Nine strictly correlated electrons in a dome-shaped cloud

In continuous three-dimensional space, nine electrons have a density ρ ∝ (1 − r²/4)^(3/2) for r < 2. Pairs at distance d repel with w = 1/d. V is the least mean repulsion of any plan, a joint distribution of the 9 positions with density ρ.

Bounds on V and on integrals are rounded outwards (lower ones down, upper ones up), and percentages come from the printed numbers unless stated otherwise. The tangent's constant term is rounded down.

For a closed-form bound, project each position stereographically to a unit vector X in four dimensions, with r = 1.1 on the equator. Then 1/d = cc′/|X − X′| for c² = 2.2/(1.21 + r²). By its tangent in |X − X′|² near 1.5², 1/|X − X′| is at least 0.7037 + 0.2963 X·X′. The pair sums are squares of Σc and ΣcX less self-terms, and a mean square is at least the squared mean. With ∫ρc ≥ 8.438, ∫ρc² ≤ 8.133 and |∫ρcX| ≥ 0.41, this gives V ≥ ½[0.7037(8.438² − 8.133) + 0.2963(0.41² − 8.133)] ≥ 21.0.

Upper bounds. The mean number N(r) within r is 1, 2, … at r = 0.662, 0.854, 1.00, 1.13, 1.25, 1.36, 1.49, 1.64. Cut ρ into 1800 thin shells of equal weight, deal them into 200 equally likely configurations, optimize each one's angles and rotate it at random. Placing electrons at N(r) = t, 1 + t, 2 + t, … for 0 < t < 1 gives V ≤ 22.0291, the zigzag t, 2 − t, 2 + t, 4 − t, 4 + t, … gives 21.9815, and annealing the deal gives 21.9691 (6 s).

Lower bounds. Suppose w ≥ g = u(r) + u(r′) + Σ_{l≤L} K_l(r, r′) P_l(cos θ) at all radii and mutual angles θ, where each kernel K_l is positive semidefinite. Summed over all pairs and self-pairs, its term is a sum of squared multipole moments, which average at least those of ρ (zero for l > 0). So V ≥ 8∫ρu + ½∬ρρK₀ − ½Σ∫ρK_l(r, r). A semidefinite program finds g in 18 radial splines, and interval arithmetic checks it everywhere, lowering it slightly where needed. Gaps to the best plan are relative to its repulsion:
L | unknowns | V ≥ | gap | time | g at r = r′ = 1.2
0 | 171 | 16.3047 | 26% | 4 s | 0.417
1 | 342 | 21.0158 | 4.3% | 4 s | 0.586 + 0.244 cos θ
2 | 513 | 21.7796 | 0.86% | 4 s | 0.637 + 0.321 cos θ + 0.100 P₂
3 | 684 | 21.9397 | 0.13% | 5 s | 0.667 + 0.374 cos θ + 0.162 P₂ + 0.043 P₃
4 | 855 | no gain | 0.13% | 8 s | 0.667 + 0.375 cos θ + 0.162 P₂ + 0.044 P₃
Terms of g under 0.0005 in size are left out.

So 21.9397 ≤ V ≤ 21.9691. What follows is uncertified. In the best plan, multipole fluctuations account for 3% of the unrounded gap (l = 1), 20% (l = 2) and 5% (l = 3). The rest is any other l, w − g on the plan's pairs, and discretization.

The bound's derivative approximates the Kantorovich potential v = δV/δρ; a trap −v would balance the repulsion. The last three columns are averages over the best plan, for an electron at r and for the count within r:
r | N(r) | ρ | v − v(1.8) | r² × outward force | distance to nearest neighbour | count's variance
0.38 | 0.20 | 0.86 | 2.89 | 0.18 | 1.2 | 0.16
0.55 | 0.59 | 0.81 | 2.64 | 0.53 | 1.2 | 0.24
0.76 | 1.46 | 0.72 | 2.23 | 1.25 | 1.2 | 0.25
0.91 | 2.36 | 0.64 | 1.90 | 1.91 | 1.2 | 0.62
1 | 3.00 | 0.59 | 1.69 | 2.34 | 1.2 | 0.54
1.1 | 3.78 | 0.53 | 1.46 | 2.83 | 1.2 | 0.61
1.2 | 4.61 | 0.47 | 1.23 | 3.30 | 1.3 | 0.45
1.3 | 5.46 | 0.40 | 0.999 | 3.77 | 1.3 | 0.45
1.4 | 6.29 | 0.33 | 0.779 | 4.20 | 1.4 | 0.95
1.6 | 7.77 | 0.20 | 0.368 | 4.98 | 1.3 | 0.75
1.7 | 8.33 | 0.13 | 0.179 | 5.29 | 1.4 | 0.57
1.8 | 8.73 | 0.076 | 0 | 5.58 | 1.4 | 0.20

How closely the rounded series for g follow w at r = r′ = 1.2:
θ | w | L = 1 | L = 2 | L = 3
15° | 3.192 | 0.822 | 1.037 | 1.209
30° | 1.610 | 0.797 | 0.977 | 1.106
45° | 1.089 | 0.759 | 0.889 | 0.964
60° | 0.833 | 0.708 | 0.785 | 0.815
75° | 0.684 | 0.649 | 0.680 | 0.684
90° | 0.589 | 0.586 | 0.587 | 0.586
105° | 0.525 | 0.523 | 0.514 | 0.520
120° | 0.481 | 0.464 | 0.464 | 0.479
150° | 0.431 | 0.375 | 0.422 | 0.430
180° | 0.417 | 0.342 | 0.416 | 0.412

Each program's dual is a relaxed pair distribution. In any plan 9 + 2⟨Σ_{i<j} P_l(cos θ)⟩ is a mean square, but these distributions need to keep it nonnegative only for l ≤ L:
l | L = 1 | L = 2 | L = 3 | plan
1 | 0.1 | 0.2 | 0.2 | 0.2
2 | −23 | 0.4 | 0.7 | 0.5
3 | 21 | −17 | 0.4 | 0.4
4 | 28 | 40 | 9 | 10
5 | −3 | 2.3 | 21 | 18
6 | −2.5 | 17 | 11 | 8

Some of the plan's configurations, as radii and angles from the outermost, with their repulsion before rounding:
1.4 at 0°, 1.4 at 76°, 1.4 at 74°, 1.4 at 119°, 1.2 at 77°, 1.2 at 141°, 0.99 at 79°, 0.99 at 143°, 0.30 at 58°: repulsion 22.3
1.6 at 0°, 1.6 at 89°, 1.4 at 135°, 1.4 at 80°, 1.1 at 120°, 1.1 at 71°, 0.89 at 78°, 0.87 at 150°, 0.44 at 44°: repulsion 22.1
1.8 at 0°, 1.6 at 140°, 1.4 at 93°, 1.4 at 93°, 1.0 at 94°, 1.0 at 92°, 0.99 at 68°, 0.74 at 162°, 0.52 at 31°: repulsion 21.8
1.7 at 0°, 1.7 at 100°, 1.5 at 130°, 1.3 at 79°, 1.1 at 124°, 1.1 at 72°, 0.79 at 71°, 0.77 at 151°, 0.58 at 51°: repulsion 21.9
1.7 at 0°, 1.6 at 104°, 1.6 at 128°, 1.3 at 81°, 1.2 at 122°, 1.0 at 72°, 0.79 at 68°, 0.73 at 156°, 0.64 at 52°: repulsion 21.9